A waveguide of width 3 with four bulges

x | 0 | 2 | 3 | 4 | 5 | 7 | 9 | 11 | 13 | 17 | 19 | 22
ceiling | 3 | 5 | 4 | 6 | 3 | 4 | 1 | 4 | 5 | 4 | 4 | 3
floor | 0 | 0 | 0 | 0 | 0 | 0 | 0 | 0 | 0 | 0 | 0 | 0

Two hard walls run straight between these heights, and level beyond them. Bound the eigenvalues λₙ of −∇² below the continuum.

Bounds are rounded outwards (lower ones down, upper ones up), and all levels with the potential V are rounded down. Gaps and percentages come from the printed numbers.

The continuum's edge is π²/9 = 1.096623. A cross-section of width w costs at least V = π²/w², so the lowest level of −f″ + Vf is a lower bound. Trial states f(x) times the local transverse ground state instead see W = V + (π²(a² + ab + b²)/3 + (a − b)²/4)/w², where a and b are the floor's and ceiling's slopes. So every level of −f″ + Wf is an upper bound (Born–Huang).

x | w | a, b | Ww²
0 to 2 | 3 to 5 | 0, 1 | 4π²/3 + 1/4 = 13.41
2 to 3 | 5 to 4 | 0, −1 | 4π²/3 + 1/4 = 13.41
3 to 4 | 4 to 6 | 0, 2 | 7π²/3 + 1 = 24.03
4 to 5 | 6 to 3 | 0, −3 | 4π² + 9/4 = 41.73
5 to 7 | 3 to 4 | 0, 1/2 | 13π²/12 + 1/16 = 10.75
7 to 9 | 4 to 1 | 0, −3/2 | 7π²/4 + 9/16 = 17.83
9 to 11 | 1 to 4 | 0, 3/2 | 7π²/4 + 9/16 = 17.83
11 to 13 | 4 to 5 | 0, 1/2 | 13π²/12 + 1/16 = 10.75
13 to 17 | 5 to 4 | 0, −1/4 | 49π²/48 + 1/64 = 10.09
17 to 19 | 4 | 0, 0 | π² = 9.870
19 to 22 | 4 to 3 | 0, −1/3 | 28π²/27 + 1/36 = 10.26

At the energy edge − κ², the solution that decays on the left starts with f′/f = κ. By Sturm, a level lies lower exactly if f has a node or ends with f′/f < −κ. In unit steps, integrate with each step's least V at κ = 0.77, and with its largest W at κ = 0.67. The integration carries unrounded values.

to x | w there | least V | f′/f | largest W | f′/f
1 | 4 | 0.617 | 0.505 | 1.490 | 0.873
2 | 5 | 0.395 | 0.257 | 0.838 | 0.578
3 | 4 | 0.395 | 0.114 | 0.838 | 0.490
4 | 6 | 0.274 | −0.121 | 1.502 | 0.839
5 | 3 | 0.274 | −0.425 | 4.636 | 1.967
6 | 7/2 | 0.806 | −0.245 | 1.195 | 0.910
7 | 4 | 0.617 | −0.178 | 0.878 | 0.609
8 | 5/2 | 0.617 | −0.083 | 2.853 | 1.423
9 | 1 | 1.579 | 0.770 | 17.834 | 4.1
10 | 5/2 | 1.579 | 0.999 | 17.834 | 4.1
11 | 4 | 0.617 | 0.565 | 2.853 | 1.559
12 | 9/2 | 0.487 | 0.350 | 0.672 | 0.622
13 | 5 | 0.395 | 0.174 | 0.531 | 0.304
14 | 19/4 | 0.395 | 0.051 | 0.447 | 0.067
15 | 9/2 | 0.437 | −0.016 | 0.498 | −0.084
16 | 17/4 | 0.487 | −0.033 | 0.559 | −0.193
17 | 4 | 0.546 | 0.010 | 0.631 | −0.261
18 | 4 | 0.617 | 0.118 | 0.617 | −0.397
19 | 4 | 0.617 | 0.204 | 0.617 | −0.714
20 | 11/3 | 0.617 | 0.261 | 0.763 | −1.927
21 | 10/3 | 0.734 | 0.383 | 0.924 | node
22 | 3 | 0.888 | 0.541 | 1.140 | –

The first ends above −0.77 with no node, so no level is below 0.5037. The second has a node, so λ₁ ≤ 0.6478. These and finer steps give these levels, where with V only the first is a bound:

step | levels with V | with W
1 | 0.5151, 0.5426, 0.7682, 0.9107, 1.0055 | 0.6410, 0.8952
1/4 | 0.5688, 0.6136, 0.8022, 1.0200, 1.0590 | 0.6109, 0.8558, 1.0542
1/32 | 0.5769, 0.6492, 0.8122, 1.0547, 1.0727 | 0.6031, 0.8459, 1.0102

Cutting off a lead 1.5 widths down with a Robin wall of coefficient κ leaves a tail that costs at least its threshold minus κ². So λₙ is at least the smaller of that and the cut region's n-th level, which finite elements bound by Lehmann–Goerisch. The same functions, with tails that decay at the rate κ, give upper bounds. Binding is the edge minus the upper bound.

n | κ | lower | upper | binding/edge | gap/binding
1 | 0.7068 | 0.596853 | 0.596854 | 45.6% | 0.00020%
2 | 0.5667 | 0.77511 | 0.77534 | 29.3% | 0.072%
3 | 0.5084 | 0.838029 | 0.838030 | 23.6% | 0.00039%
4 | 0.008181 | 1.096551 | 1.096556 | 0.0061% | 7.5%

Neumann cuts at x = 0 and 22 leave level 5 at or above 1.171, so exactly four levels lie below the edge. Of the binding energies of the first three, in steps of 1/32, V gives 104%, 139% and 110%, and W gives 99%, 78% and 33%. The stepped V also has one spurious level.